A one-dimensional cluster A₃B with contact forces

The real line holds three bosons A of mass 1 and one particle B of mass 3. H = Σpᵢ²/2mᵢ + Σgᵢⱼδ(xᵢ − xⱼ) over six pairs (ħ = 1), where g(AA) = −4 and g(AB) = −1. Is A₃B stable, and where is the bottom E of its spectrum?

Decimal bounds, including those on the margin of stability, are rounded outwards (lower ones down, upper ones up). Percentages come from the printed bounds.

A pair of reduced mass μ has the cusp exp(−κ|x|), with κ = −μg: κ(AA) = 4 × 1/2 = 2 and κ(AB) = 1 × 3/4 = 3/4. So A₂ is bound at −½ × 2 × 4 = −4 and AB is bound at −½ × 3/4 × 1 = −3/8.

Hall–Post: the internal kinetic energy is the sum of the pairs' relative ones with weights (mᵢ + mⱼ)/6, and each weight divides that pair's energy. That gives E ≥ −3 × 4/(1/3) − 3 × (3/8)/(2/3) = −603/16 = −37.6875.

Barta: E is at least the least Hψ/ψ of any positive ψ. The product ψ of the six cusps cancels every δ, and decays in each gap at the rate a = Σκ of the pairs spanning it. With vᵢ = −∂ᵢ ln ψ/mᵢ, the two orderings up to reflection have
ordering | a | v | Hψ/ψ = −Σ½mv² | probability
AAAB | 19/4, 11/2, 9/4 | −19/4, −3/4, 13/4, 3/4 | −361/32 − 9/32 − 169/32 − 27/32 = −283/16 | 19/28
AABA | 19/4, 11/2, 19/4 | −19/4, −3/4, 1/4, 19/4 | −361/32 − 9/32 − 3/32 − 361/32 = −367/16 | 9/28
The least value, in AABA, proves E ≥ −367/16 = −22.9375. The probabilities go as 1/Πa, and averaging gives E ≤ −155/8 = −19.3750.

The v need not be a gradient. Squaring ∂ᵢ + mᵢvᵢ proves E ≥ −max Σ½mv² whenever the separation speeds of two neighbours, before and after their exchange, add up to at least −2g: 8 for AA and 2 for AB. The optimum rounds to this, with v reversed and negated in mirror images.
ordering | v | Σ½mv²
AAAB | −5.11, −1.11, 2.89, 1.11 | 19.6963
AABA | −4.63, −0.63, 0.37, 4.15 | 19.7335
In AAAB, for instance, AA has 2 × 4 = 8 and AB has −1.78 + 3.78 = 2 with AABA. Hence E ≥ −19.7335.

For an upper bound, let the rate in a gap depend freely on the two groups that it separates: a = 4.8 for A–A₂B, 3 for B–A₃ and 5.8 for A₂–AB.
ordering | probability | v | Σ½mv² | contacts Σga
AAAB | 0.6154 | −4.8, −1, 2.8, 1 | 17.44 | −19.2 − 23.2 − 3 = −45.4
AABA | 0.3846 | −4.8, −1, 1/3, 4.8 | 23.71 | −19.2 − 5.8 − 4.8 = −29.8
The unrounded entries give E ≤ −19.5497, and sums of 3, 8 and 24 such functions, with identical particles told apart and then symmetrized, give −19.5906, −19.6278 and −19.6368 (1.3 s).

Against E ≤ −19.6368, relative gaps are 92% for Hall–Post, 17% for Barta and 0.39% for the unrounded v, whose bound is −19.7129 (9 ms). Uncertified, the optimum's multipliers (and the trial state) give probability 0.554 (0.584) to AAAB and 0.446 (0.416) to AABA, while ⟨δ⟩ is 2.78 (2.78) for AA and 2.01 (1.98) for AB.

The same bound on the fragments gives thresholds of −16 for B + A₃, at least −5.6008 for A + A₂B and −35/8 for A₂ + AB. So A₃B is stable, by at least 3.6368 and at most 3.7129, against B + A₃.